The one-dimensional soft-Coulomb model of H₄⁺

Three electrons on a continuous line repel by w(r) = 1/√(r² + 1), in atomic units. Fixed nuclei of charges 1, 1, 1 and 1 at x = −4, −1.5, 1.5 and 4 attract each with v(x) = −1/√((x + 4)² + 1) − 1/√((x + 1.5)² + 1) − 1/√((x − 1.5)² + 1) − 1/√((x − 4)² + 1). E is the lowest quartet, and E′ the second quartet. Nuclear repulsion is not included.

Bounds, including those on v and orbital energies, are rounded outwards (lower ones down, upper ones up). Gaps come from the printed numbers.

Cutting the line at ±14 with Neumann conditions can only lower E, and v ≥ −0.300 outside. With one, two or three electrons out there, their repulsion dropped and the rest bounded as below, the energy is at least −2.977 − 0.300 = −3.277, −1.680 − 2 × 0.300 = −2.280 or −3 × 0.300 = −0.900. So a lower bound for |x| < 14 holds on the whole line, up to −3.277.

At the nuclei, v(1.5) = −1/√31.25 − 1/√10 − 1 − 1/√7.25 = −1.867 and v(4) = −1/√65 − 1/√31.25 − 1/√7.25 − 1 = −1.674. Inside the cuts, orbitals 1 to 6 have energies of at least −1.680, −1.549, −1.321, −1.134, −0.835, −0.642. Dropping w gives E ≥ −1.680 − 1.549 − 1.321 = −4.550.

A preliminary trial state gives E ≤ −3.73. Bazley's inequality w ≥ P[P(w + c)⁻¹P]⁻¹P − c holds for any projection P and shift c > 0. If P keeps the orbital products with energy under the cutoff −3.73 + 3c, all others stay at or above −3.73, and a finite matrix gives the bound. Projected singly, the pairs in the orbitals (1,2,3), even or odd under exchange, would trade means for harmonic means:
pair | number | ⟨w⟩ | 1/⟨1/(w + 0.1)⟩ − 0.1
(1,2) odd | 1 | 0.446 − 0.166 ≈ 0.280 | 0.249
(1,3) odd | 1 | 0.394 − 0.082 ≈ 0.312 | 0.274
(2,3) odd | 1 | 0.393 − 0.106 ≈ 0.287 | 0.225
First order is about −4.550 + 0.280 + 0.312 + 0.287 ≈ −3.671. The cutoff −3.43 keeps 18 quartets and gives −3.746. The best trial state's main configurations in the first eight orbitals have these uncertified weights.
orbitals | energy | in that matrix's lowest state | in the best trial state
(1,2,3) | −1.680 − 1.549 − 1.321 = −4.550 | 0.8875 | 0.8734
(1,3,4) | −1.680 − 1.321 − 1.134 = −4.135 | 0.0837 | 0.0905
(1,2,5) | −1.680 − 1.549 − 0.835 = −4.064 | 0.0277 | 0.0298
(3,4,5) | −1.321 − 1.134 − 0.835 = −3.290 | left out | 0.0020
(2,4,6) | −1.549 − 1.134 − 0.642 = −3.325 | left out | 0.0008
(1,3,6) | −1.680 − 1.321 − 0.642 = −3.643 | 0.0006 | 0.0007
(2,3,5) | −1.549 − 1.321 − 0.835 = −3.705 | 0.0003 | 0.0005
all others | – | 0.0002 | 0.0023

Rayleigh–Ritz with walls at ±14 gives upper bounds, and gaps are relative to w's effect, 0.811.
c | cutoff | Neumann states | lower | upper | gap | time
0.1 | −3.43 | 18 | −3.746 | −3.733 | 1.6% | 50 ms
0.3 | −2.83 | 57 | −3.7415 | −3.7385 | 0.37% | 60 ms
0.7 | −1.63 | 260 | −3.73989 | −3.73933 | 0.069% | 0.10 s
1.5 | 0.77 | 1161 | −3.739558 | −3.739485 | 0.0090% | 0.97 s
So −3.739558 ≤ E ≤ −3.739485. The trial state has ⟨Σw⟩ ≈ 0.749 and largest natural occupations 0.999, 0.995, 0.994, 0.006, with 0.79, 0.71, 0.71 and 0.79 electrons nearest to x = −4, −1.5, 1.5 and 4.

The same method encloses the other state.
state | bound without w (inside the cuts) | main orbitals and weight | lower | upper | minus E
second quartet | −4.363 | (1,2,4), 86% | −3.529611 | −3.529529 | [0.209874, 0.210029]

Moving the four nuclei gives:
spacings | nuclear repulsion | that plus E | E′ − E
1.5, 2, 1.5 | 2w(1.5) + w(2) + 2w(3.5) + w(5) = 2.3022 | [−1.99626, −1.99552] | [0.29745, 0.29870]
2, 2.5, 2 | 2w(2) + w(2.5) + 2w(4.5) + w(6.5) = 1.8517 | [−2.15403, −2.15360] | [0.26616, 0.26698]
2.5, 3, 2.5 | 2w(2.5) + w(3) + 2w(5.5) + w(8) = 1.5408147 | [−2.198744, −2.198670] | [0.209874, 0.210029]
3, 3.5, 3 | 2w(3) + w(3.5) + 2w(6.5) + w(9.5) = 1.3160 | [−2.19124, −2.19110] | [0.15296, 0.15349]
4, 4.5, 4 | 2w(4) + w(4.5) + 2w(8.5) + w(12.5) = 1.0154 | [−2.13053, −2.13042] | [0.07202, 0.07226]
So along this path the total has a local minimum between (2, 2.5, 2) and (3, 3.5, 3).